Weighted clusters for the spin-1/2 Heisenberg model in a field on a six-coordinated tetragonal net, J = (1, 1, 0.3), h = 1.5

Spins 1/2 sit on an infinite six-coordinated tetragonal net. Its 3D cell has four sites (A1 to A4), and A4(0,1,0) is A4 shifted by (0,1,0) cells. Each cell's twelve bonds form three symmetry classes:
class 1, J₁ = 1: A1–A3, A1–A4(0,1,0), A2–A3(−1,−1,−1), A2–A4 (making chains)
class 2, J₂ = 1: A1–A2, A1–A2(0,1,1), A3–A4, A3–A4(1,1,0) (making chains)
class 3, J₃ = 0.3: A1–A2(−1,0,0), A1–A2(0,0,1), A3–A4(1,0,0), A3–A4(0,0,−1) (making chains)
H = Σ J Sᵢ·Sⱼ − h Σ Sᶻᵢ counts each bond once, with h = 1.5 and ħ = 1. Bound the ground-state energy per site, e.

Bounds are rounded outwards (lower ones down, upper ones up). Unless stated otherwise, gaps and percentages come from the printed numbers.

Let c₁, c₂, c₃ be the means of ⟨S·S⟩ over each class and m that of ⟨Sᶻ⟩ over the sites. Then e = c₁ + c₂ + 0.3 c₃ − 1.5 m. Let each bond take the field (15/46)|J| from each end. One bond splits by its total Sᶻ, with levels −0.75, 0.25, −7/92, 53/92 in classes 1 and 2; −0.225, 0.075, −21/920, 159/920 in class 3. Term by term, e ≥ −2 × 0.75 − 0.225 = −1.7250.

Any state bounds e from above. These repeat a unit along the given cell vectors, perhaps with commuting or disjoint gates on top, so that interval arithmetic can evaluate them on the infinite lattice.
optimized unit | repeated by | e ≤
twelve unentangled spins | (1,1,0) (1,−1,1) (0,1,1) | −0.5690
twelve spins with 36 commuting gates exp(−iθSᶻSᶻ), one a bond, in local axes | (1,1,0) (1,−1,1) (0,1,1) | −0.6792
one 16-site cluster | (1,1,2) (1,1,0) (1,−1,0) | −0.6578
one 16-site cluster joined by four 4-site gates | (2,2,0) (1,0,1) (0,1,1) | −0.7038

For Anderson's cluster bound, spread one cell's total couplings, 4 for c₁, 4 for c₂, 1.2 for c₃ and −6 for m, over the matching terms in a cluster, to make an operator W. Averaged over its symmetry copies, ⟨W⟩ = 4e in the ground state, so e ≥ λ/4 for its lowest eigenvalue λ. The weights can be tuned, and other terms added with weights that cancel over equivalent places, since neither changes that average. These are five of 38 clusters tried with tuned weights, each the best trade-off of bound and simplicity in its size range, except IV, picked as a weaker contrast:
I, A1 with four of its six neighbours and two further sites: A1, A3, A4(0,1,0), A2, A2(0,1,1), A4, A3(−1,0,0)
II, a pentagon with four of its 18 neighbours: A1, A2, A4, A3(−1,0,0), A4(0,1,0), A3, A2(0,1,1), A2(−1,0,0), A1(−1,0,0)
III, a class-1 bond with six of its ten neighbours and four further sites: A1, A3, A2, A4, A4(0,1,0), A2(1,1,1), A2(0,1,1), A4(1,1,0), A1(1,0,0), A3(−1,0,0), A3(0,1,0), A1(1,1,1)
IV, a square with eight of its 16 neighbours: A1, A2, A4, A3, A1(1,0,0), A2(0,0,1), A3(−1,0,0), A4(0,0,−1), A1(0,−1,0), A4(0,1,0), A2(1,1,1), A3(−1,−1,−1)
V, A1 with its six neighbours and seven further sites: A1, A3, A4(0,1,0), A2, A2(0,1,1), A2(−1,0,0), A2(0,0,1), A4(−1,0,0), A3(−1,−1,0), A1(−1,−1,0), A4, A3(−1,0,0), A1(−1,0,0), A1(0,−1,0)

The table has certified lower bounds on e, with the number of free weights in brackets. The gap is from a row's best bound to the best trial state's energy, relative to that energy's magnitude, 0.7038.
cluster | sites | bonds by class | equal weights | tuned weights | added pair terms | added three-site terms | gap | seconds
I | 7 | 4+4+1 | −0.9709 | −0.8788 (5) | −0.8276 (11) | −0.8217 (23) | 17% | 0.7
II | 9 | 5+5+2 | −0.9765 | −0.8458 (17) | −0.7909 (61) | not run | 12% | 2
III | 12 | 6+8+4 | −0.9215 | −0.8124 (12) | −0.7901 (50) | not run | 12% | 4
IV | 12 | 6+6+4 | −0.9328 | −0.8766 (4) | −0.8514 (12) | −0.8488 (30) | 21% | 6
V | 14 | 10+8+3 | −0.9182 | −0.8032 (15) | −0.7655 (67) | not run | 8.8% | 36
On V, tuned weights close 54% of the gap from −0.9182 and added pair terms 18%. The 9 sites of II beat the 12 of IV by 0.0579.

Number the sites of III from 1 to 12. Each row's terms share its weight evenly.
for | terms | equal weight | mean in a ground state of that W | tuned weight
c₁ | 1–2 | 2/3 | −0.147 | 1.4
c₁ | 1–5, 2–6 | 4/3 | −0.495 | 1.51
c₁ | 3–4 | 2/3 | −0.693 | 0.52
c₁ | 7–10, 8–9 | 4/3 | −0.577 | 0.57
c₂ | 1–3, 2–4 | 1 | −0.155 | 1.46
c₂ | 1–7, 2–8 | 1 | −0.345 | 1.46
c₂ | 5–10, 6–9 | 1 | −0.331 | 0.68
c₂ | 5–11, 6–12 | 1 | −0.286 | 0.4
c₃ | 3–9, 4–10 | 0.6 | 0.004 | 0.89
c₃ | 7–12, 8–11 | 0.6 | −0.137 | 0.31
m | 1, 2 | −1 | 0.140 | −2.6
m | 3, 4 | −1 | 0.013 | −0.97
m | 5, 6 | −1 | −0.118 | −0.83
m | 7, 8 | −1 | −0.124 | −0.75
m | 9, 10 | −1 | 0.168 | −0.65
m | 11, 12 | −1 | 0.420 | −0.2
Equal weights let m be −0.124 on site 7 but 0.420 on the equivalent site 11. Tuning gives these two terms the weights −0.38 and −0.10, and both means become 0.112 in a mixture of the tuned W's lowest states. For total Sᶻ = −1, 0, 1, 2, 3, W's lowest levels are −2.9212, −3.1597, −3.2506, −3.2497, −3.1268, and no other sector goes below the least of them. With these rounded weights, interval Cholesky factorization proves W ≥ −3.2507, so e ≥ −0.8127. The table's −0.8124 comes from a separate certificate, with the weights tuned to seven decimals.

That optimum still tells apart operators that the lattice makes equivalent. Added terms equalize the sets (a), (b) and (c) in turn, each the best of up to four tried, using six of the 38 further free weights.
set | added terms | mean just before its turn | weight
(a) | SˣSˣ + SʸSʸ on 1–4, 2–3 | 0.092 | 0.03
(a) | SˣSˣ + SʸSʸ on 1–10, 2–9 | 0.057 | −0.77
(a) | SˣSˣ + SʸSʸ on 5–7, 6–8 | 0.146 | 0.74
(b) | Sᶻ₁Sᶻ₄, Sᶻ₂Sᶻ₃ | 0.058 | 0.06
(b) | Sᶻ₁Sᶻ₁₀, Sᶻ₂Sᶻ₉ | 0.028 | −0.68
(b) | Sᶻ₆Sᶻ₈, Sᶻ₅Sᶻ₇ | 0.108 | 0.62
(c) | SˣSˣ + SʸSʸ on 1–8, 2–7 | 0.072 | −0.04
(c) | SˣSˣ + SʸSʸ on 1–11, 2–12 | 0.052 | −0.28
(c) | SˣSˣ + SʸSʸ on 3–5, 4–6 | 0.096 | 0.32
The 16 earlier weights are now 1.42, 1.5, 0.55, 0.53, 1.86, 1.5, 0.47, 0.17, 0.96, 0.24, −2.86, −1.14, −0.69, −0.73, −0.49, −0.09. With this rounding, W ≥ −3.1693, so e ≥ −0.7924, a gain of 0.0203. With unrounded weights, the three steps bring 57%, 35% and 8% of the gain. The table's −0.7901 comes from a separate certificate, with all 50 free weights tuned to seven decimals.

The best lower bound is the table's entry for V with added pair terms, whose certificate isn't printed. So −0.7655 ≤ e ≤ −0.7038, which is 0.1348 to 0.1965 below the unentangled state's −0.5690. Diagonalizing 16 sites with periods (1,1,2) (1,−1,0) (0,1,−1) gives an uncertified −0.7236.
uncertified mean | optimum of cluster V | best trial state | difference × coefficient in e
c₁ | −0.2764 | −0.2699 | 0.0065
c₂ | −0.3136 | −0.2789 | 0.0347
c₃ | 0.0427 | 0.1600 | 0.0352
m | 0.1255 | 0.1354 | −0.0149
The last column adds up to 0.0615, which differs from cluster V's gap of 0.0617 owing to rounding.

Retuning cluster III, without added terms, at other values of h gives these bounds, beside its uncertified means:
h | e ≥ | c₁ | c₂ | c₃ | m
0 | −0.7329 | −0.31 | −0.34 | −0.26 | 0.00
0.5 | −0.7428 | −0.32 | −0.34 | −0.24 | 0.03
1 | −0.7675 | −0.30 | −0.32 | −0.22 | 0.08
2 | −0.8839 | −0.22 | −0.29 | −0.15 | 0.17
2.5 | −0.9692 | −0.20 | −0.25 | −0.11 | 0.19
3.5 | −1.2484 | −0.01 | −0.02 | 0.06 | 0.35
Used as a trial state at another h, the original ground state has energy e + (−m)(h − 1.5), which can't be below that row's bound. Since e ≤ −0.7038, h = 2.5 gives m ≤ (−0.9692 + 0.7038)/(−1) ≤ 0.266 and h = 0 gives m ≥ (−0.7329 + 0.7038)/1.5 ≥ −0.020.